Raising a lower bound with many small moment matrices: two N–H σ bonds of fluoramine with its N–H3 and N–H4 bonds stretched to 1.20 Å

Fluoramine (FH₂N, SMILES NF), with its N–H3 and N–H4 bonds stretched from 1.02 to 1.20 Å. We keep 4 electrons in 4 localized RHF/cc-pVDZ orbitals, and freeze the other 14. Filled in the mean field: 1 = σ(N–H3), 2 = σ(N–H4). Empty: 3 = σ*(N–H3), 4 = σ*(N–H4).

Let a_p and b_p remove an up and a down electron from orbital p, and E_pq = a_p†a_q + b_p†b_q. Then H = Σ h_pq E_pq + ½ Σ (pq|rs) (E_pq E_rs − δ_qr E_ps) is defined by these rounded integrals, with h_pq = h_qp and (pq|rs) = (qp|rs) = (rs|pq). Any others are set to zero. That can drop small repulsion integrals, apart from their mean field, which we add to h. With that and the rounding, this H is only a model of the active space. Energies are in millihartree.
h11 = −2352, h22 = −2352, h33 = −1551, h44 = −1551, h12 = −200, h13 = −279, h14 = −44, h23 = −44, h24 = −279, h34 = −28
(11|11) = 713, (11|22) = 456, (11|33) = 634, (11|44) = 424, (22|22) = 713, (22|33) = 424, (22|44) = 634, (33|33) = 625, (33|44) = 398, (44|44) = 625
(12|12) = 24, (13|13) = 172, (14|14) = 20, (23|23) = 20, (24|24) = 172, (34|34) = 17
(11|12) = 29, (11|13) = 56, (11|23) = 29, (11|24) = 120, (11|34) = −2, (22|12) = 29, (22|13) = 120, (22|14) = 29, (22|24) = 56, (22|34) = −2, (33|12) = 15, (33|13) = 12, (33|14) = −4, (33|23) = 22, (33|24) = 113, (33|34) = −7, (44|12) = 15, (44|13) = 113, (44|14) = 22, (44|23) = −4, (44|24) = 12, (44|34) = −7
(12|13) = 15, (12|14) = 18, (12|23) = 18, (12|24) = 15, (12|34) = 15, (13|14) = 4, (13|23) = −6, (13|24) = 61, (13|34) = −9, (14|23) = 13, (14|24) = −6, (14|34) = 16, (23|24) = 4, (23|34) = 16, (24|34) = −9

E₀ is the lowest energy of this finite-basis H for 4 electrons with total spin 0. ⟨H⟩ is linear in the moments γ_pq = ⟨E_pq⟩ and Γ(pq|rs) = ⟨E_pq E_rs⟩ − δ_qr γ_ps, the spin-free one- and two-electron reduced density matrices (RDMs). As H is real, we can take the state to be real, with γ_pq = γ_qp and Γ(pq|rs) = Γ(rs|pq) = Γ(qp|sr). Minimizing ⟨H⟩ over all values of the moments that meet a chosen set of necessary conditions is a semidefinite program, and gives a lower bound (the variational 2-RDM method, or bootstrap).

Our operators are the excitations E_pq, the triplet excitations M_pq = √6 b_p†a_q, the singlet pairs S_pq = b_q a_p + b_p a_q, the triplet pairs T_pq = √6 a_q a_p, the hole pairs S† and T†, and c_p = √2 a_p and c†. The square roots only clear fractions. Averaging a state over all directions of its spin leaves γ and Γ unchanged, so we always do so, for trial states too. Then γ and Γ determine the averages of our operators' products. Normal ordering gives
⟨E_pq†E_rs⟩ = δ_pr γ_qs + Γ(qp|rs)

The N-representability conditions that we impose are:
- Sum rules, two for the number of electrons and one for the total spin: Σ γ_pp = 4, Σ_r Γ(pq|rr) = 3γ_pq and Σ_r Γ(pr|rq) = 0.
- Box bounds: 0 ≤ γ_pp ≤ 2, 0 ≤ Γ(pp|qq) ≤ 4, and any other γ is within ±1 and Γ within ±2.
- ⟨A†A⟩ ≥ 0 for each single operator A above.
- The square O†O has ⟨O†O⟩ ≥ 0 for every real combination O of the operators in a chosen basis, so that their moment matrix ⟨A†B⟩ is positive semidefinite. It has a block for each type of operator, and the constant 1 counts as type E. Complete blocks give the P (S, T), Q (S†, T†) and G (E, M) conditions.

This H is small enough to diagonalize, so we do that first. To make a trial state, we take the main kets of the exact lowest state, and optimize and round their amplitudes. This trial state, which we don't normalize, gives an upper bound. In its kets, pq creates the singlet pair a_p†b_q† + a_q†b_p†, and pp creates a_p†b_p†.
ψ = 200|11 22⟩ − 24|11 44⟩ − 24|22 33⟩ − 3|12 33⟩ + 3|12 34⟩ − 3|12 44⟩ − 3|13 24⟩ + 3|33 44⟩ − 2|11 33⟩ − 2|22 44⟩
Its energy is U ≈ −6254.053, and its correlation energy, counted from its first ket, is 48. The orbitals hold 1.97, 1.97, 0.03 and 0.03 electrons. By the gap we mean U minus the lower bound, and by a gain or loss a rise or fall of the lower bound. We also solve with complete blocks beforehand, and use that bound and E₀ to judge our progress and decide when to stop.

We start with these operators in the basis:
Complete blocks: M, S, S†, T
The bound is then −6315.0.

Small matrices are cheaper than large ones, so instead of enlarging that basis we now choose small sets of operators of one type, and require each set's own moment matrix to be positive semidefinite. Sets may overlap. A step can start a new set, extend one, or merge two, and its cost is the number of new entries below the diagonal. At each step we look for moves that would rule out the current minimizer, and shortlist them by cheap estimates that use ψ. We try each candidate by solving again, and keep the one that gains most for its cost. Those that we show or work through are picked afterwards: the best of each sort of move, and a random sample of the others. Choices are made before rounding, and ties or very near ties are broken arbitrarily. Gains, losses and computed bounds follow from the rounded gaps, so a very small gain or loss shows as zero. Moments, matrix entries, weights and other diagnostics are each rounded from unrounded values, so they can disagree in the last digits, or show as zero when small. Numbers are computed in floating point unless they are called proved. Proved bounds are rounded outwards, and the windows between them come from the printed numbers, as do percentages. By the minimizer we mean the optimal moments, taken near their analytic centre if they aren't unique.

Step 1, showing only what we keep:
step | gap | choice | cost | gain
1 | 60.9 | start {E13, E42} | 1 | 25.6

The dual solution is a certificate: it writes ⟨H⟩ as the bound plus nonnegative terms, such as weighted squares. A term's slack is its value in ψ, so the slacks add up to the gap and show where the bound, or ψ, falls short. In a tight certificate, an operator's square can therefore have a large weight only if the operator nearly annihilates ψ. A certificate's split into squares isn't unique, so squares that we quote in different places can come from different splits.

Step 2. The gap is 35.3. We try 18 candidates, and show 7.
Slack in each block or other part of the certificate, leaving out any that rounds to zero: E 16.2, M 6.5, S 4.1, S† 5.1, T 3.4.
The minimizer has Γ(12|43) = 0.04 (−0.02 in ψ; coefficient 30 in ⟨H⟩, counting every term with this moment). For A = E34 and B = E12,
⟨A†A⟩ = γ44 + Γ(34|43) = 0.02459
⟨A†B⟩ = Γ(12|43) = 0.03837, ⟨B†B⟩ = γ22 + Γ(12|21) = 0.0590
So O = A − 0.65B has ⟨O†O⟩ = −0.00036, against 0.074 in ψ.
candidate | a violated O | ⟨O†O⟩ | in ψ | cost | gain
add the constant to {E13, E42} | E13 + 0.2 E42 + 0.03 | −0.00094 | 0.077 | 2 | 0.1
add E11 to {E13, E42} | E13 + 0.2 E42 + 0.02 E11 | −0.0013 | 0.078 | 2 | 0.1
add E14 to {E13, E42} | E13 + 0.2 E42 + 0.1 E14 | −0.00013 | 0.077 | 2 | 0.0
add E31 to {E13, E42} | E13 + 0.2 E31 + 0.2 E42 | −0.084 | 0.062 | 2 | 19.8
add E34 to {E13, E42} | E13 + 0.2 E42 − 0.1 E34 | −0.00015 | 0.076 | 2 | 0.0
start {E12, E34} | E34 − 0.65 E12 | −0.00036 | 0.074 | 1 | 0.0
start {E13, E24, E31} | E24 + 0.9 E13 + 0.4 E31 | −0.31 | 0.17 | 3 | 13.8
We add E31 to {E13, E42}.

Step 3. The gap is 15.45. We try 18 candidates, and show 8.
Terms with most slack, taking at most one from each block: the square of E13 + 0.15 E31 + 0.13 E42 with weight 370 has 6.2; the square of M24 + 0.6 M22 − 0.59 M21 + 0.52 M43 + … with weight 23 has 2.3; the square of S24† + 0.35 S23† + 0.32 S14† − 0.22 S22† + … with weight 180 has 1.8.
candidate | a violated O | ⟨O†O⟩ | in ψ | cost | gain
add E22 to {E13, E31, E42} | E13 + 0.2 E31 + 0.13 E42 + 0.08 E22 | −0.020 | 0.054 | 3 | 0.77
add E23 to {E13, E31, E42} | E13 + 0.148 E31 + 0.13 E42 − 0.1 E23 | −0.000056 | 0.017 | 3 | 0.00
add E24 to {E13, E31, E42} | E24 + 0.9 E13 + 0.2 E31 + 0.2 E42 | −0.27 | 0.009 | 3 | 11.18
add E33 to {E13, E31, E42} | E13 + 0.14 E31 + 0.13 E42 − 0.1 E33 | −0.0010 | 0.017 | 3 | 0.29
add E43 to {E13, E31, E42} | E13 + 0.146 E31 + 0.13 E42 − 0.06 E43 | −0.00017 | 0.017 | 3 | 0.05
add E44 to {E13, E31, E42} | E13 + 0.146 E31 + 0.13 E42 − 0.02 E44 | −0.000031 | 0.017 | 3 | 0.00
start {E13, E24} | E24 + 0.8 E13 | −0.021 | 0.087 | 1 | 0.27
start {E13, E24, E42} | E24 + 0.8 E13 + 0.2 E42 | −0.13 | 0.043 | 3 | 4.57
We add E24 to {E13, E31, E42}.

Step 4. The gap is 4.27. We try 13 candidates, and show 7.
Terms with most slack: the square of M11 + M22 + 0.26 M13 + 0.26 M24 + … with weight 35 has 0.7; the square of T13 + T24 − 0.41 T14 − 0.41 T23 with weight 93 has 0.7; the square of E13 + E24 + 0.18 E31 + 0.18 E42 with weight 170 has 0.5.
The minimizer has Γ(12|43) = −0.045 (−0.021 in ψ; coefficient 30 in ⟨H⟩), γ11 = 1.963, γ33 = 0.037, Γ(12|21) = −1.935 and Γ(34|43) = −0.009. For O = E21 + E43,
⟨O†O⟩ = [γ11 + Γ(12|21)] + [γ33 + Γ(34|43)] + 2Γ(12|43) = 0.028 + 0.028 − 0.090 = −0.034, against 0.025 in ψ.
candidate | a violated O | ⟨O†O⟩ | in ψ | cost | gain
add the constant to {E13, E24, E31, E42} | E13 + E24 + 0.2 E42 + 0.18 E31 + 0.07 | −0.0042 | 0.010 | 4 | 0.22
add E11 to {E13, E24, E31, E42} | E13 + E24 + 0.2 E31 + 0.2 E42 + 0.04 E11 | −0.0040 | 0.013 | 4 | 0.23
add E14 to {E13, E24, E31, E42} | E13 − 0.4 E24 + 0.2 E14 + 0.1 E31 | −0.00038 | 0.00089 | 4 | 0.02
add E22 to {E13, E24, E31, E42} | E13 + E24 + 0.2 E31 + 0.2 E42 + 0.04 E22 | −0.0040 | 0.013 | 4 | 0.23
add E41 to {E13, E24, E31, E42} | E24 + 0.13 E42 + 0.06 E31 − 0.012 E41 | −0.00024 | 0.0010 | 4 | 0.06
start {E12, E34} | E12 + E34 | −0.034 | 0.025 | 1 | 0.42
start {E21, E43} | E21 + E43 | −0.034 | 0.025 | 1 | 0.42
We start {E12, E34}.

Step 5. The gap is 3.85. We try 18 candidates, and show 7.
candidate | a violated O | ⟨O†O⟩ | in ψ | cost | gain
merge {E13, E24, E31, E42} and {E12, E34} | E24 + 0.8 E12 + 0.8 E34 − 0.5 E13 + 0.1 E42 | −0.0029 | 0.017 | 8 | 0.02
add E12 to {E13, E24, E31, E42} | E24 − 0.5 E13 + 0.09 E42 + 0.05 E12 | −0.000065 | 0.0015 | 4 | 0.01
add E22 to {E13, E24, E31, E42} | E13 + 0.9 E24 + 0.18 E31 + 0.18 E42 + 0.04 E22 | −0.0047 | 0.010 | 4 | 0.24
add E41 to {E13, E24, E31, E42} | E24 + 0.12 E42 + 0.06 E31 − 0.02 E41 | −0.00053 | 0.00080 | 4 | 0.12
add E23 to {E12, E34} | E12 + E34 + 0.3 E23 | −0.00045 | 0.025 | 2 | 0.01
start {E21, E34, E43} | E43 + 0.9 E21 − 0.3 E34 | −0.0022 | 0.023 | 3 | 0.05
start {E21, E43} | E21 + E43 | −0.00018 | 0.025 | 1 | 0.00
We add E22 to {E13, E24, E31, E42}.

Step 6. The gap is 3.61. We try 18 candidates, and show 7.
The minimizer has Γ(12|43) = −0.035 (−0.021 in ψ; coefficient 30 in ⟨H⟩). For A = E21, B = E43 and C = E12,
⟨A†A⟩ = γ11 + Γ(12|21) = 0.0356
⟨A†B⟩ = Γ(12|43) = −0.0348, ⟨B†B⟩ = γ33 + Γ(34|43) = 0.0337
⟨A†C⟩ = Γ(12|12) = 0.0099, ⟨B†C⟩ = Γ(12|34) = −0.0021, ⟨C†C⟩ = γ22 + Γ(12|21) = 0.036
So O = A + B − 0.2C has ⟨O†O⟩ = −0.0020, against 0.025 in ψ.
candidate | a violated O | ⟨O†O⟩ | in ψ | cost | gain
merge {E12, E34} and {E13, E22, E24, E31, E42} | (no short one found with round coefficients and a sizeable violation) | – | – | 10 | 0.02
add the constant to {E13, E22, E24, E31, E42} | E13 + 0.12 E31 + 0.08 E22 + 0.06 E42 − 0.15 | −0.00037 | 0.0016 | 5 | 0.02
add E11 to {E13, E22, E24, E31, E42} | E24 − 0.5 E13 + 0.1 E11 − 0.1 E22 + 0.1 E42 | −0.00072 | 0.0024 | 5 | 0.06
add E33 to {E13, E22, E24, E31, E42} | E24 + 0.12 E42 − 0.07 E33 + 0.06 E31 + 0.005 E22 | −0.00031 | 0.0016 | 5 | 0.03
add E41 to {E13, E22, E24, E31, E42} | E24 − 0.5 E13 + 0.1 E42 − 0.02 E41 | −0.00060 | 0.00091 | 5 | 0.12
start {E12, E21, E43} | E21 + E43 − 0.2 E12 | −0.0020 | 0.025 | 3 | 0.03
start {E21, E34, E43} | E43 + 0.9 E21 − 0.2 E34 | −0.0020 | 0.022 | 3 | 0.04
We add E41 to {E13, E22, E24, E31, E42}.

Step 7. The gap is 3.49. We try 18 candidates, and show 6.
The minimizer has Γ(12|43) = −0.035 (−0.021 in ψ; coefficient 30 in ⟨H⟩). For A = E43, B = E21 and C = E34,
⟨A†A⟩ = γ33 + Γ(34|43) = 0.0341
⟨A†B⟩ = Γ(12|43) = −0.0349, ⟨B†B⟩ = γ11 + Γ(12|21) = 0.0357
⟨A†C⟩ = Γ(34|34) = 0.0098, ⟨B†C⟩ = Γ(12|34) = −0.0021, ⟨C†C⟩ = γ44 + Γ(34|43) = 0.034
So O = A + 0.9B − 0.2C has ⟨O†O⟩ = −0.0016, against 0.022 in ψ.
candidate | a violated O | ⟨O†O⟩ | in ψ | cost | gain
merge {E12, E34} and {E13, E22, E24, E31, E41, E42} | (no short one found with round coefficients and a sizeable violation) | – | – | 12 | 0.03
add E43 to {E12, E34} | E34 + 0.9 E12 − 0.2 E43 | −0.0016 | 0.022 | 2 | 0.04
add the constant to {E13, E22, E24, E31, E41, E42} | E13 + 0.12 E31 + 0.09 E22 + 0.06 E42 − 0.17 | −0.00048 | 0.0017 | 6 | 0.03
add E11 to {E13, E22, E24, E31, E41, E42} | E13 − 0.5 E24 − 0.09 E11 + 0.09 E22 + 0.09 E31 | −0.00057 | 0.0023 | 6 | 0.06
add E32 to {E13, E22, E24, E31, E41, E42} | E13 + 0.12 E31 + 0.06 E42 − 0.02 E32 | −0.00049 | 0.00080 | 6 | 0.12
start {E21, E34, E43} | E43 + 0.9 E21 − 0.2 E34 | −0.0016 | 0.022 | 3 | 0.04
We add E32 to {E13, E22, E24, E31, E41, E42}.

Step 8. The gap is 3.37. We try 18 candidates, and show 6.
Slack by part: E 1.22, M 0.42, S 0.42, S† 0.56, T 0.75.
candidate | a violated O | ⟨O†O⟩ | in ψ | cost | gain
merge {E12, E34} and {E13, E22, E24, E31, E32, E41, E42} | (no short one found with round coefficients and a sizeable violation) | – | – | 14 | 0.02
add E43 to {E12, E34} | E34 + 0.9 E12 − 0.2 E43 | −0.0014 | 0.022 | 2 | 0.04
add E11 to {E13, E22, E24, E31, E32, E41, E42} | E24 − 0.5 E13 + 0.09 E11 − 0.09 E22 + 0.09 E42 − 0.02 E41 | −0.00065 | 0.0019 | 7 | 0.07
add E21 to {E13, E22, E24, E31, E32, E41, E42} | (no short one found with round coefficients and a sizeable violation) | – | – | 7 | 0.01
add E44 to {E13, E22, E24, E31, E32, E41, E42} | E13 + 0.12 E31 + 0.06 E42 − 0.04 E44 − 0.014 E32 + 0.005 E22 | −0.00010 | 0.0010 | 7 | 0.02
start {1, E22, E44} | E22 + E44 − 2 | −0.0019 | 0.0016 | 3 | 0.14
We start {1, E22, E44}.

Step 9. The gap is 3.23. We try 18 candidates, and show 5.
The minimizer has Γ(12|43) = −0.034 (−0.021 in ψ; coefficient 30 in ⟨H⟩). For A = E43, B = E21 and C = E34,
⟨A†A⟩ = γ33 + Γ(34|43) = 0.0327
⟨A†B⟩ = Γ(12|43) = −0.0335, ⟨B†B⟩ = γ11 + Γ(12|21) = 0.0341
⟨A†C⟩ = Γ(34|34) = 0.0126, ⟨B†C⟩ = Γ(12|34) = −0.0015, ⟨C†C⟩ = γ44 + Γ(34|43) = 0.033
So O = A + 0.9B − 0.3C has ⟨O†O⟩ = −0.0038, against 0.023 in ψ.
candidate | a violated O | ⟨O†O⟩ | in ψ | cost | gain
merge {E12, E34} and {1, E22, E44} | E12 + E34 + 0.5 E22 + 0.4 E44 − 1 | −0.0035 | 0.022 | 6 | 0.19
merge {E12, E34} and {E13, E22, E24, E31, E32, E41, E42} | (no short one found with round coefficients and a sizeable violation) | – | – | 14 | 0.02
add E43 to {E12, E34} | E34 + 0.9 E12 − 0.3 E43 | −0.0035 | 0.023 | 2 | 0.08
add E21 to {1, E22, E44} | E22 + E44 − 0.1 E21 − 2 | −0.00050 | 0.0012 | 3 | 0.06
start {E21, E34, E43} | E43 + 0.9 E21 − 0.3 E34 | −0.0038 | 0.023 | 3 | 0.08
We add E43 to {E12, E34}.

Step 10. The gap is 3.15. We try 18 candidates, and show 6.
Terms with most slack: the square of E34 + 0.92 E12 − 0.31 E43 with weight 23 has 0.5; the square of E13 + 0.99 E24 + 0.18 E31 + 0.18 E42 + … with weight 188 has 0.39; the square of T13 − 0.94 T24 + 0.11 T14 − 0.1 T23 + … with weight 60 has 0.37.
The minimizer has Γ(12|43) = −0.033 (−0.021 in ψ; coefficient 30 in ⟨H⟩). For A = E43, B = E21 and C = E34,
⟨A†A⟩ = γ33 + Γ(34|43) = 0.03358
⟨A†B⟩ = Γ(12|43) = −0.03277, ⟨B†B⟩ = γ11 + Γ(12|21) = 0.03502
⟨A†C⟩ = Γ(34|34) = 0.01178, ⟨B†C⟩ = Γ(12|34) = −0.00165, ⟨C†C⟩ = γ44 + Γ(34|43) = 0.0339
So O = A + 0.9B − 0.3C has ⟨O†O⟩ = −0.00017, against 0.023 in ψ.
candidate | a violated O | ⟨O†O⟩ | in ψ | cost | gain
merge {E13, E22, E24, E31, E32, E41, E42} and {1, E22, E44} | E13 + 0.63 E22 + 0.6 E44 − 0.5 E24 + 0.1 E31 − 1.26 | −0.0020 | 0.0020 | 12 | 0.35
add E11 to {E13, E22, E24, E31, E32, E41, E42} | E24 + 0.12 E42 + 0.056 E31 + 0.054 E11 − 0.05 E22 − 0.016 E41 | −0.00025 | 0.00090 | 7 | 0.03
add E33 to {E13, E22, E24, E31, E32, E41, E42} | E24 + 0.12 E42 − 0.06 E33 + 0.056 E31 − 0.015 E41 + 0.005 E22 | −0.00021 | 0.00081 | 7 | 0.02
add E21 to {E12, E34, E43} | E12 − E21 + E34 − E43 | −0.033 | 0.036 | 3 | 0.33
add E24 to {E12, E34, E43} | E34 + 0.92 E12 − 0.3 E43 + 0.04 E24 | −0.000066 | 0.024 | 3 | 0.00
start {E21, E34, E43} | E43 + 0.9 E21 − 0.3 E34 | −0.00017 | 0.023 | 3 | 0.00
We add E21 to {E12, E34, E43}.

Step 11. The gap is 2.816. We try 18 candidates, and show 5.
The minimizer has Γ(14|32) = −0.0026 (0.0000 in ψ; coefficient 26 in ⟨H⟩) and Γ(14|41) = −0.0343 (−0.0309 in ψ; coefficient 20 in ⟨H⟩). For A = E14 and B = E23,
⟨A†A⟩ = γ44 + Γ(14|41) = 0.0016
⟨A†B⟩ = Γ(14|32) = −0.0026, ⟨B†B⟩ = γ33 + Γ(23|32) = 0.0016
So O = A + B has ⟨O†O⟩ = −0.0020, against 0.0021 in ψ.
candidate | a violated O | ⟨O†O⟩ | in ψ | cost | gain
merge {1, E22, E44} and {E12, E21, E34, E43} | E12 + E34 − E43 − 0.9 E21 + 0.14 E22 − 0.28 | −0.0012 | 0.034 | 12 | 0.926
add E11 to {E13, E22, E24, E31, E32, E41, E42} | E24 + 0.12 E42 + 0.06 E11 + 0.06 E31 − 0.053 E22 − 0.016 E41 | −0.00032 | 0.0013 | 7 | 0.043
add E12 to {1, E22, E44} | E22 + E44 + 0.1 E12 − 2 | −0.00057 | 0.0012 | 3 | 0.095
add E21 to {1, E22, E44} | E22 + E44 − 0.1 E21 − 2 | −0.00054 | 0.0012 | 3 | 0.080
start {E14, E23} | E14 + E23 | −0.0020 | 0.0021 | 1 | 0.010
We merge {1, E22, E44} and {E12, E21, E34, E43}.

Step 12. The gap is 1.890. We try 18 candidates, and show 6.
Slack by part: single operators 0.04, E 0.78, M 0.61, S 0.14, S† 0.25, T 0.07.
Terms with most slack: the square of E13 + 0.98 E24 + 0.18 E31 + 0.18 E42 + … with weight 198 has 0.38; the square of M44 + 0.88 M22 + 0.66 M24 − 0.63 M13 + … with weight 70 has 0.35; the square of E22 + 0.98 E44 + 0.29 E12 − 2 + … with weight 342 has 0.29.
The minimizer has Γ(14|41) = −0.0338 (−0.0309 in ψ; coefficient 20 in ⟨H⟩) and γ34 = −0.0038 (−0.0026 in ψ; coefficient −56 in ⟨H⟩). For A = E14, B = E13 and C = E31,
⟨A†A⟩ = γ44 + Γ(14|41) = 0
⟨A†B⟩ = γ34 + Γ(13|41) = −0.0029, ⟨B†B⟩ = γ33 + Γ(13|31) = 0.036
⟨A†C⟩ = Γ(13|14) = −0.003, ⟨B†C⟩ = Γ(13|13) = −0.241, ⟨C†C⟩ = γ11 + Γ(13|31) = 1.97
So O = A + 0.4B + 0.05C has ⟨O†O⟩ = −0.0016, against 0.00074 in ψ.
candidate | a violated O | ⟨O†O⟩ | in ψ | cost | gain
add the constant to {E13, E22, E24, E31, E32, E41, E42} | E13 + 0.12 E22 + 0.12 E31 + 0.057 E42 − 0.22 | −0.00047 | 0.0021 | 7 | 0.033
add E14 to {E13, E22, E24, E31, E32, E41, E42} | E14 + 0.4 E13 + 0.05 E31 + 0.02 E41 | −0.0023 | 0.00073 | 7 | 0.069
add E23 to {E13, E22, E24, E31, E32, E41, E42} | E23 + 0.4 E24 + 0.05 E42 + 0.02 E32 | −0.0023 | 0.00073 | 7 | 0.068
start {E14, E23} | E14 + E23 | −0.0046 | 0.0021 | 1 | 0.087
start {E14, E23, E43} | E23 + 0.9 E14 + 0.2 E43 | −0.0050 | 0.0032 | 3 | 0.106
start {E23, E32} | E23 + 0.02 E32 | −0.00078 | 0.0011 | 1 | 0.023
We start {E14, E23}.

Step 13. The gap is 1.803. We try 18 candidates, and show 6.
The minimizer has Γ(14|32) = −0.0016 (0.0000 in ψ; coefficient 26 in ⟨H⟩) and Γ(23|34) = −0.005 (0.000 in ψ; coefficient 32 in ⟨H⟩). For A = E23, B = E14 and C = E43,
⟨A†A⟩ = γ33 + Γ(23|32) = 0.0016
⟨A†B⟩ = Γ(14|32) = −0.00164, ⟨B†B⟩ = γ44 + Γ(14|41) = 0.0017
⟨A†C⟩ = Γ(23|34) = −0.0053, ⟨B†C⟩ = Γ(14|34) = −0.0007, ⟨C†C⟩ = γ33 + Γ(34|43) = 0.033
So O = A + 0.8B + 0.2C has ⟨O†O⟩ = −0.0010, against 0.0031 in ψ.
candidate | a violated O | ⟨O†O⟩ | in ψ | cost | gain
merge {E13, E22, E24, E31, E32, E41, E42} and {E14, E23} | E13 + E14 + 0.5 E23 + 0.1 E31 + 0.04 E42 | −0.0039 | 0.0015 | 14 | 0.166
add the constant to {E13, E22, E24, E31, E32, E41, E42} | E13 + 0.12 E31 + 0.115 E22 + 0.05 E42 − 0.22 | −0.00050 | 0.0016 | 7 | 0.027
add E11 to {E13, E22, E24, E31, E32, E41, E42} | E24 − 0.4 E13 + 0.1 E11 − 0.1 E22 + 0.1 E42 | −0.00082 | 0.0019 | 7 | 0.051
add E23 to {E13, E22, E24, E31, E32, E41, E42} | E24 + 0.8 E23 + 0.12 E42 + 0.04 E31 | −0.0025 | 0.0011 | 7 | 0.022
add E13 to {E14, E23} | E14 + E23 + 0.2 E13 | −0.0010 | 0.0014 | 2 | 0.020
add E43 to {E14, E23} | E23 + 0.8 E14 + 0.2 E43 | −0.0010 | 0.0031 | 2 | 0.019
We merge {E13, E22, E24, E31, E32, E41, E42} and {E14, E23}.

We stop here, because the gap meets our target of 1.689. We did try 11 more candidates, which would have gained up to 0.329, but we leave them out. We end with 2 sets and 57 entries, for which the bound is −6255.690 and the gap is 1.637:
set | loss if removed
1, E12, E21, E22, E34, E43, E44 | 2.20
E13, E14, E22, E23, E24, E31, E32, E41, E42 | 59.3
Merging all the sets of each type would take 105 entries and leave a gap of 1.308.

Completing every block, which gives all of P, Q and G, would leave a gap of 1.272. Adding the T1 and T2 conditions as well, ⟨O†O + OO†⟩ ≥ 0 for every cubic O, would leave 0.200.

The sum-of-squares certificate for the conditions that we chose, rounded to rational numbers and verified in exact arithmetic, proves E₀ ≥ −6255.691. These are some of its main squares:
weight | operator | slack
354 | E24 + 0.19 E13 + 0.13 E42 + 0.08 E31 + … | 0.24
340 | E13 + 0.12 E31 + 0.06 E14 + 0.05 E42 + … | 0.20
337 | E22 + 0.98 E44 + 0.29 E12 − 2 + … | 0.31
71 | M13 − 0.61 M44 − 0.58 M22 + 0.18 M24 + … | 0.19
68 | M24 + 0.75 M44 + 0.61 M22 − 0.12 M42 + … | 0.22
21 | S11† + 0.97 S22† + 0.54 S12† + 0.37 S24† + … | 0.08
To see why E24 and E42 go together, note that E24|11 44⟩ = E42|11 22⟩. These kets have amplitudes −24 and 200 in ψ, so they cancel in E24 + 0.12 E42. Its square averages to 0.0044 in ψ, against 0.033 for E24 alone.
Note that E13|22 33⟩ = E31|11 22⟩. These kets have amplitudes −24 and 200 in ψ, so they cancel in E13 + 0.12 E31. Its square averages to 0.0044 in ψ, against 0.033 for E13 alone.
The sum E22 + E44 counts the electrons in σ(N–H4) and σ*(N–H4) together, and that number fluctuates much less than its parts: its variance is 0.0016 in ψ, against 0.059 for E22 alone.

With the trial state, we have proved −6255.691 ≤ E₀ ≤ −6254.053, a window of 1.638, or 3.4% of ψ's correlation energy. Our earlier diagonalization gave E₀ ≈ −6254.253, so the lower bound is off by 1.438 and the upper by 0.200.